Temple and Lehmann bounds for a Song–Lin-type potential for strangeonium in the d wave

In the continuum in three dimensions, H = −2∇² + V(r), in GeV and GeV⁻¹, for two quarks of mass 0.5, with V(r) = −0.9/√r + 0.5√r. Bound the lowest level E with ℓ = 2, using N-term polynomials in r times r³ e^(−0.5r) or in r² times r³ e^(−0.03r²) as reduced radial functions. Errors are relative to the kinetic energy.

Bounds are rounded outwards (lower ones down, upper ones up), and Temple's parameter ρ is rounded down. Errors and the gap come from the printed numbers.

Temple's bound, E ≥ ⟨H⟩ − σ²/(ρ − ⟨H⟩) with σ² = ⟨H²⟩ − ⟨H⟩², follows from (H − E)(H − ρ) ≥ 0. It needs a ρ above ⟨H⟩ and no higher than the rest of this sector's spectrum. Interval arithmetic shows V + 12/r² ≥ 2.1813 + 0.0534905208/sinh²(0.081r) − 1.52726958 sech²(0.081r). That Pöschl–Teller potential, a constant plus 2[α²s(s − 1)/sinh²(αr) − α²b(b + 1) sech²(αr)] with α = 0.081, s = 2.58 and b = 10.3, adds 2[−α²(b − s − 2n)²] to that constant for n nodes. It therefore has its second level at 2.1813 + 2[−(0.081·5.72)²] ≈ 1.7520, so take ρ = 1.75. For reference, node counting gives 1.41645713 < E < 1.41645714, with a kinetic energy near 0.421. The tables give the N-term Ritz upper bound, that state's variance and Temple bound, and Lehmann's lower bound. Brackets give errors from the middle of the node count's interval.

For u = r³ e^(−0.5r), Hu/u = 6/r − 0.9/√r − 0.5 + 0.5√r. ⟨1/r⟩ = 1/6 ≈ 0.1666667, ⟨1/√r⟩ = 231√π/1024 ≈ 0.3998407 and ⟨√r⟩ = 3003√π/2048 ≈ 2.598964, so ⟨H⟩ ≈ 1.439626. The square is 36/r² − 10.8/r^(3/2) − 5.19/r + 6.9/√r − 0.65 − 0.5√r + 0.25r, so ⟨H²⟩ ≈ 1.20000 − 0.78514 − 0.86500 + 2.75890 − 0.65000 − 1.29948 + 1.75000 ≈ 2.10928 and σ² ≈ 0.03676. Temple subtracts 0.03676/0.3104 ≈ 0.1184.
With u normalized and ru added, the matrices of 1, H and H² are S ≈ [[1, 7], [7, 56]], H ≈ [[1.43963, 9.90705], [9.90705, 81.299]] and G ≈ [[2.10928, 13.9938], [13.9938, 118.733]]. From the unrounded entries, Ritz's equation is λ² − 3.31705λ + 2.69864 ≈ 0. Lehmann's bound, the best Temple bound in the span, is the root below ρ of det(G − ρH − λ(H − ρS)), here λ² − 4.94534λ + 4.98933 ≈ 0.
N | Ritz | its σ² | its Temple bound | Lehmann
1 | 1.440 (5.6%) | 0.0368 | 1.321 (23%) | 1.321 (23%)
2 | 1.4304 (3.3%) | 0.0142 | 1.385 (7.5%) | 1.4121 (1.0%)
3 | 1.41713 (0.16%) | 0.00101 | 1.4140 (0.58%) | 1.4150 (0.35%)
4 | 1.41694 (0.11%) | 0.00157 | 1.4122 (1.0%) | 1.41561 (0.20%)
6 | 1.4164623 (0.0012%) | 0.0000182 | 1.416407 (0.012%) | 1.416425 (0.0076%)
8 | 1.4164584 (0.00030%) | 5.29×10⁻⁶ | 1.416442 (0.0036%) | 1.4164506 (0.0016%)
At N = 8 (50 ms), the Ritz state's innermost 1% of probability carries 65% of σ², and its outermost 1% carries 19%. The node count's ρ = 1.764 would take Lehmann's bound to 1.4164538 (0.00079%).

For u = r³ e^(−0.03r²), Hu/u = −0.9/√r + 0.84 + 0.5√r − 0.0072r². ⟨1/√r⟩ ≈ 0.3796428448, ⟨√r⟩ ≈ 2.689067974 and ⟨r²⟩ = 175/3 ≈ 58.33333333, so ⟨H⟩ ≈ 1.42285543. The square is 0.81/r − 1.512/√r − 0.1944 + 0.84√r + 0.25r + 0.01296r^(3/2) − 0.012096r² − 0.0072r^(5/2) + 0.00005184r⁴, so ⟨H²⟩ ≈ 0.11940278 − 0.57401998 − 0.19440000 + 2.25881710 + 1.84263546 + 0.26650928 − 0.70560000 − 1.21008059 + 0.22680000 ≈ 2.03006405 and σ² ≈ 0.0055465. Temple subtracts 0.0055465/0.32714 ≈ 0.01695.
Adding r²u gives S ≈ [[1, 58.3333], [58.3333, 4375]], H ≈ [[1.42286, 83.0258], [83.0258, 6595.85]] and G ≈ [[2.03006, 118.518], [118.518, 10089.4]]. From the unrounded entries, Ritz's equation is λ² − 3.224063λ + 2.562857 ≈ 0. Lehmann's is λ² − 3.527063λ + 2.982159 ≈ 0.
N | Ritz | its σ² | its Temple bound | Lehmann
1 | 1.4229 (1.5%) | 0.00555 | 1.405 (2.7%) | 1.405 (2.7%)
2 | 1.4229 (1.5%) | 0.00554 | 1.405 (2.7%) | 1.405 (2.7%)
3 | 1.41723 (0.18%) | 0.00138 | 1.4130 (0.82%) | 1.4140 (0.58%)
4 | 1.41701 (0.13%) | 0.00107 | 1.4137 (0.65%) | 1.4141 (0.56%)
6 | 1.41657 (0.027%) | 0.000337 | 1.41555 (0.22%) | 1.41565 (0.19%)
8 | 1.416490 (0.0078%) | 0.000141 | 1.41606 (0.094%) | 1.41609 (0.087%)
At N = 8 (70 ms), the Ritz state's innermost 1% of probability carries 58% of σ², and its outermost 1% carries 7%.

With ρ = 1.75, the tables give at best 1.4164506 ≤ E ≤ 1.4164584, a gap of 0.0019%.